Weighted cluster bounds for the spinless t–V model on the tetramerized chain at n = 1/2

Spinless fermions move on an infinite one-dimensional lattice with sites A, B, C and D in each cell. Each cell's bonds, with the far end's cell offset in brackets, are of three types:
  α (in tetramers): A–B, C–D, with t = 1, V = −0.5
  β (in tetramers): B–C, with t = 1, V = −0.5
  γ (between tetramers): D–A(1), with t = 0.7, V = −0.35
Each site has two bonds.

  H = Σ_bonds [−t T_ij + V q_i q_j],

with T_ij = c†_i c_j + h.c. and q_i = n_i − ½. There are n = 1/2 fermions per site, or 2 per cell, and e is the ground-state energy per site. How well do clusters of 2 to 14 sites bound e from below?

Bounds are rounded outwards (lower ones down, upper ones up). Unless stated otherwise, gaps and percentages come from the printed numbers.

Single bonds. First write H as a sum of two-site operators h.
  α, 2 per cell (1 = A, 2 = B): h = −T_12 − 0.5 q_1 q_2. With N = 0 to 2 fermions the lowest levels are −0.125, −0.875 and −0.125.
  β, 1 per cell (1 = B, 2 = C): the same h as α.
  γ, 1 per cell (1 = D, 2 = A): h = −0.7 T_12 − 0.35 q_1 q_2. The levels are −0.0875, −0.6125 and −0.0875.
The minima add, so e ≥ [2 × (−0.875) − 0.875 − 0.6125]/4 ≥ −0.8094.

Upper bounds come from trial states. Uncorrelated sites, filled at random, have energy 0. A Hartree–Fock state with about equal densities on equivalent sites gives e ≤ −0.54689. A matrix-product state of bond dimension 16 gives e ≤ −0.54950. A gap is the distance from a lower bound to −0.54950, relative to the energy 0.54950 gained over the uncorrelated sites.

Anderson's clusters. Averaging a ground state over the lattice's symmetries keeps its energy and gives equivalent terms equal means. The equivalent sites are A ~ D and B ~ C. So if a cluster operator h has the same total coefficient, for each type of term, as one cell of H, then 4e = ⟨h⟩, which is at least the lowest level λ of h over all sectors of particle number. Particle–hole symmetry makes a chemical potential unnecessary. A cluster's means refer to the lowest state of h, or to a mixture if there are several. Several clusters (I, II, …) may share h, and then their λ add. In equal sharing, each of them counts once for every symmetric copy that it has per cell. The table gives the lower bound on e when each total is shared equally, and when the shares are optimized. Sites are named by position, so B1 is site B of cell 1.
row | sites | bonds | largest sector | equal weights | optimized | gap | seconds
(a) | A0 B0 C0; C0 D0 A1 | 1α 1β; 1α 1γ | 3 | −0.60186 | −0.60021 | 9.2% | <0.1
(b) | B0 C0 D0 A1 | 1α 1β 1γ | 6 | −0.60021 | −0.60021 | 9.2% | <0.1
(c) | A0 B0 C0 D0 A1 | 2α 1β 1γ | 10 | −0.57597 | −0.57034 | 3.8% | <0.1
(d) | B0 C0 D0 A1 B1 C1 | 2α 2β 1γ | 20 | −0.57501 | −0.57501 | 4.6% | <0.1
(e) | A0 B0 C0 D0 A1 B1 C1 | 3α 2β 1γ | 35 | −0.57177 | −0.56069 | 2.0% | 0.1
(f) | A0 B0 C0 D0 A1 B1 C1 D1 | 4α 2β 1γ | 70 | −0.57306 | −0.56069 | 2.0% | 0.1
(g) | A0 B0 C0 D0 A1 B1 C1 D1 A2 | 4α 2β 2γ | 126 | −0.56474 | −0.55600 | 1.2% | 0.3
(h) | B0 C0 D0 A1 B1 C1 D1 A2 B2 C2 | 4α 3β 2γ | 252 | −0.56441 | −0.55673 | 1.3% | 0.3
(i) | A0 B0 C0 D0 A1 B1 C1 D1 A2 B2 C2 D2 | 6α 3β 2γ | 924 | −0.56325 | −0.55400 | 0.82% | 0.9
(j) | B0 C0 D0 A1 B1 C1 D1 A2 B2 C2 D2 A3 B3 C3 | 6α 4β 3γ | 3432 | −0.56014 | −0.55277 | 0.60% | 5
With equal weights (f) loses to some smaller cluster. Optimized, (g) with 9 sites beats every equal-weight row.

Number the sites as listed, from 1. Row (a) has bonds α 12, β 23 in I and α 12, γ 23 in II. Its optimized weights round to
  h on I = −1.18 T_12 − T_23 − 0.59 q_1 q_2 − 0.5 q_2 q_3.
  h on II = −0.82 T_12 − 0.7 T_23 − 0.41 q_1 q_2 − 0.35 q_2 q_3.
With 0, 1, 2, … fermions the lowest levels are about −0.27, −1.415, −1.415, −0.27 on I; −0.19, −0.986, −0.986, −0.19 on II. The proved minima give e ≥ [−1.41467 − 0.98617]/4 = −0.60021.

Row (c) has bonds α 12 34, β 23, γ 45. Its optimized weights round to
  h = −0.6 T_12 − 1.4 T_34 − T_23 − 0.7 T_45 − 0.34 q_1 q_2 − 0.66 q_3 q_4 − 0.5 q_2 q_3 − 0.35 q_4 q_5.
The levels are about −0.46, −1.81, −2.281, −2.281, −1.81, −0.46. The proved minimum gives e ≥ −2.28135/4 ≥ −0.57034.

Row (g) has bonds α 12 34 56 78, β 23 67, γ 45 89. In its certificate, h is the sum over rows of the coefficient times the average of the operators.
operators | equal share | mean at equal shares (uncertified) | optimized coefficient, rounded
T_ij on α bonds, total −2:
  T_12 | 1/4 | 0.83 | −0.15
  T_34 | 1/4 | 0.74 | −0.59
  T_56 | 1/4 | 0.69 | −0.8
  T_78 | 1/4 | 0.64 | −0.46
T_ij on β bonds, total −1:
  T_23 | 1/2 | 0.53 | −0.35
  T_67 | 1/2 | 0.61 | −0.65
T_ij on γ bonds, total −0.7:
  T_45 | 1/2 | 0.50 | −0.55
  T_89 | 1/2 | 0.71 | −0.15
q_i q_j on α bonds, total −1:
  q_1 q_2 | 1/4 | −0.17 | −0.09
  q_3 q_4 | 1/4 | −0.13 | −0.3
  q_5 q_6 | 1/4 | −0.11 | −0.39
  q_7 q_8 | 1/4 | −0.09 | −0.22
q_i q_j on β bonds, total −0.5:
  q_2 q_3 | 1/2 | −0.06 | −0.17
  q_6 q_7 | 1/2 | −0.08 | −0.33
q_i q_j on γ bonds, total −0.35:
  q_4 q_5 | 1/2 | −0.05 | −0.27
  q_8 q_9 | 1/2 | −0.12 | −0.08
The levels are about −0.46, −1.33, −1.86, −2.13, −2.224, −2.224, −2.13, −1.86, −1.33, −0.46. The proved minimum gives e ≥ −2.22402/4 ≥ −0.55601. A separate certificate, not shown, has less rounded coefficients, and its own minimum over all particle numbers gives −0.55600. Equal weights let ⟨T_89⟩ exceed ⟨T_45⟩ by 0.21, and the optimum brings both to about 0.54.

Reweighting (g) gains 0.00874, or 57% of its gap at equal weights. By the unrounded bounds of separate runs, reweighting only T_ij gives 97% of that gain and only q_i q_j gives 61%.

The gap 0.00650 of (g) splits among the terms of H by the difference of their uncertified means:
term | coefficient per site | mean in the bound | in the best trial state | part of the gap
T_ij on α bonds | −0.5 | 0.7174 | 0.7350 | −0.0088
T_ij on β bonds | −0.25 | 0.5863 | 0.5619 | 0.0061
T_ij on γ bonds | −0.175 | 0.5425 | 0.4887 | 0.0094
q_i q_j on α bonds | −0.25 | −0.1193 | −0.1268 | 0.0019
q_i q_j on β bonds | −0.125 | −0.0728 | −0.0657 | −0.0009
q_i q_j on γ bonds | −0.0875 | −0.0602 | −0.0466 | −0.0012

Result: −0.55277 ≤ e ≤ −0.54950, a gap of 0.60%. The lower bound comes from row (j), by a separate certificate that is not shown.